Moment hierarchy for the spin-3/2 Heisenberg model on the centred pyrochlore lattice, J = (1, 1)

Spins 3/2 sit on the infinite centred pyrochlore lattice (an extra site inside every tetrahedron). Its 3D cell has six sites (A1 to A4, B1, B2), and A2(0,1,0) is A2 shifted by (0,1,0) cells. Each cell's 20 bonds form two symmetry classes:
class 1, J₁ = 1: A1–A2, A1–A2(0,1,0), A1–A3, A1–A3(1,0,0), A1–A4, A1–A4(0,0,−1), A2–A3, A2–A3(1,−1,0), A2–A4, A2–A4(0,−1,−1), A3–A4, A3–A4(−1,0,−1) (making a connected net)
class 2, J₂ = 1: A1–B1, A1–B2, A2–B1(0,−1,0), A2–B2, A3–B1(−1,0,0), A3–B2, A4–B1(0,0,1), A4–B2 (spokes, making a connected net)
H = Σ J Sᵢ·Sⱼ counts each bond once, with ħ = 1. Bound the ground-state energy per site, e.

Bounds and proved ranges are rounded outwards (lower ends down, upper ends up), and a tiny safety margin can shift even round values. Gaps and percentages come from the printed numbers.

Let c₁, c₂ be the means of ⟨S·S⟩ over each class. Then e = 2c₁ + (4/3)c₂. Adding angular momenta shows 6c₁ + 4c₂ ≥ −9 on a 5-site simplex (A1, A2, A3, A4, B2). Multiplying by 1/3 gives e ≥ −3.0000.

Any state bounds e from above. These repeat a unit along the given cell vectors, perhaps with commuting or disjoint gates on top, so that interval arithmetic can evaluate them on the infinite lattice.
optimized unit | repeated by | e ≤
six unentangled spins | (1,0,0) (0,1,0) (0,0,1) | −1.875 + 10⁻⁶
six spins with 20 commuting gates exp(−iθSᶻSᶻ), one a bond, in local axes | (1,0,0) (0,1,0) (0,0,1) | −2.3319
two 6-site clusters | (1,0,0) (1,−1,1) (0,1,1) | −2.3303
two 6-site clusters joined by four 2-site gates | (1,0,0) (1,−1,1) (0,1,1) | −2.4282

The matrix ⟨P†Q⟩ over any list of operators is positive semidefinite in every state. A ground state averaged over symmetries keeps its energy, so entries can be equated under translations and 48 point operations, and many vanish or coincide by spin symmetries and time reversal. Optimizing over the remaining entries, or moments, is a semidefinite program, whose dual certificate is verified in interval arithmetic. Lists are centred on A1 and B1, with 1 included, and reach is the sum of an operator's sites' distances from the centre, in bonds. For example, with A1, A2, B1 as sites 0 to 2, the matrix's real part, summed over components, includes
P \ Q | S₀ | S₁ | S₂ | iS₀×S₁ | iS₀×S₂
S₀ | 15/4 | c₁ | c₂ | −c₁ | −c₂
S₁ | c₁ | 15/4 | ⟨S₁·S₂⟩ | c₁ | 0
S₂ | c₂ | ⟨S₁·S₂⟩ | 15/4 | 0 | c₂
iS₀×S₁ | −c₁ | c₁ | 0 | 225/16 − c₁ − ⟨(S₀·S₁)²⟩ | (15/4)⟨S₁·S₂⟩ − Re⟨(S₀·S₁)(S₀·S₂)⟩
iS₀×S₂ | −c₂ | 0 | c₂ | (15/4)⟨S₁·S₂⟩ − Re⟨(S₀·S₁)(S₀·S₂)⟩ | 225/16 − c₂ − ⟨(S₀·S₂)²⟩

rung | operators added (how many at each centre) | moments | e ≥ | relative gap to −2.4282 | uncertified c₁, c₂ | seconds
1 | Sᵢ to reach 1 (9+5) | 6 | −3.1251 | 29% | −0.94, −0.94 | <0.1
2 | Sᵢ to reach 3 (99+69) | 72 | −3.1251 | 29% | −0.94, −0.94 | <0.1
3 | Sᵢ·Sⱼ on bonds to reach 4 (80+50) | 197 | −3.1251 | 29% | −0.94, −0.94 | 0.1
4 | Sᵢ×Sⱼ on bonds to reach 3 (44+26) | 292 | −2.8305 | 17% | −0.74, −1.02 | 0.3
5 | rank-2 SᵢSⱼ on bonds to reach 4 (80+50) | 413 | −2.8305 | 17% | −0.74, −1.02 | 0.4
6 | products of spins two steps apart to reach 2 (120+48) | 911 | −2.8166 | 16% | −0.73, −1.02 | 1
7 | three-spin products to reach 2 (112+24) | 1329 | −2.7953 | 15% | −0.77, −0.95 | 2
8 | Sᵢ·Sⱼ on bonds to reach 7 (416+302); Sᵢ×Sⱼ on bonds to reach 5 (152+98); rank-2 SᵢSⱼ on bonds to reach 7 (416+302); three-spin products to reach 3 (240+104) | 5701 | −2.7050 | 11% | −0.73, −0.93 | 90
Rank 2 is the symmetric traceless part of the tensor product, and pairs two steps apart get all three products. Three-spin products live on connected triples, as Sᵢ(Sⱼ·Sₖ) and Sᵢ·(Sⱼ×Sₖ). The levels of a 5-site simplex require 6c₁ + 4c₂ ≥ −9, but rungs 1, 2 and 3 have −9.40, −9.40 and −9.40. Rung 4 has −8.52. Here and below, a list inherits the bound of any list that it contains, where that is higher than its own solve gave.

Starting from rung 7's −2.7953, each group of operators is either dropped or extended by one shell, and the extensions' gains were used to choose rung 8:
operators | e ≥ if dropped | next reach (how many) | moments | e ≥ if extended
Sᵢ | −2.8194 | 4 (207+153) | 2076 | −2.7953
Sᵢ·Sⱼ on bonds | −2.8068 | 5 (152+98) | 1613 | −2.7926
Sᵢ×Sⱼ on bonds | −2.8316 | 4 (80+50) | 1329 | −2.7953
rank-2 SᵢSⱼ on bonds | −2.7954 | 5 (152+98) | 2172 | −2.7953
products of spins two steps apart | −2.8010 | 3 (336+192) | 2498 | −2.7932
three-spin products | −2.8166 | 3 (240+104) | 2233 | −2.7057
Dropping Sᵢ×Sⱼ on bonds costs most, 0.0363 or 9.9% of that rung's gap. Of the extensions that were run, that of three-spin products gains most, 0.0896 or 24% of that rung's gap.

Rung 8 raises the −3.0000 worked out above to −2.7050, with a separate certificate that isn't printed. So −2.7050 ≤ e ≤ −2.4282, which is 0.5532 to 0.8300 below the unentangled state's −1.875. Minimizing and maximizing a mean under rung 7 and e ≤ −2.4282 bounds it too.
symmetry-averaged mean | rung 8, uncertified | best trial state | proved range
c₁ | −0.730 | −0.564 | −1.064 to −0.209
c₂ | −0.934 | −0.975 | −1.508 to −0.225
S·S on A1–B1(−1,0,0) (2 steps) | 0.195 | not run | −0.982 to 1.136
S·S on A1–A2(1,0,0) (2 steps) | 0.133 | not run | −1.077 to 1.116
S·S on A1–A1(1,−1,0) (3 steps) | −0.106 | not run | ≥ −1.695
S·S on A1–B1(1,−1,0) (3 steps) | 0.067 | not run | −1.377 to 0.982
S·S on A1–B1(1,−1,1) (4 steps) | −0.079 | not run | not run

At other values of J₂, rung 7 and a state with commuting gates, its repeating unit and angles chosen afresh for each row, give these bounds, beside the rung's uncertified means:
J₂ | e ≥ | e ≤ | relative gap | c₁ | c₂ | S·S on A1–B1(−1,0,0)
0.25 | −2.2022 | −1.8746 | 17% | −1.06 | −0.23 | −0.01
0.5 | −2.3181 | −1.9595 | 18% | −1.00 | −0.47 | 0.004
0.75 | −2.5165 | −2.1070 | 19% | −0.90 | −0.72 | 0.06
1.25 | −3.1400 | −2.6339 | 19% | −0.64 | −1.11 | 0.16
1.5 | −3.5346 | −2.9953 | 18% | −0.52 | −1.25 | 0.10
2 | −4.4425 | −3.8638 | 15% | −0.27 | −1.46 | −0.26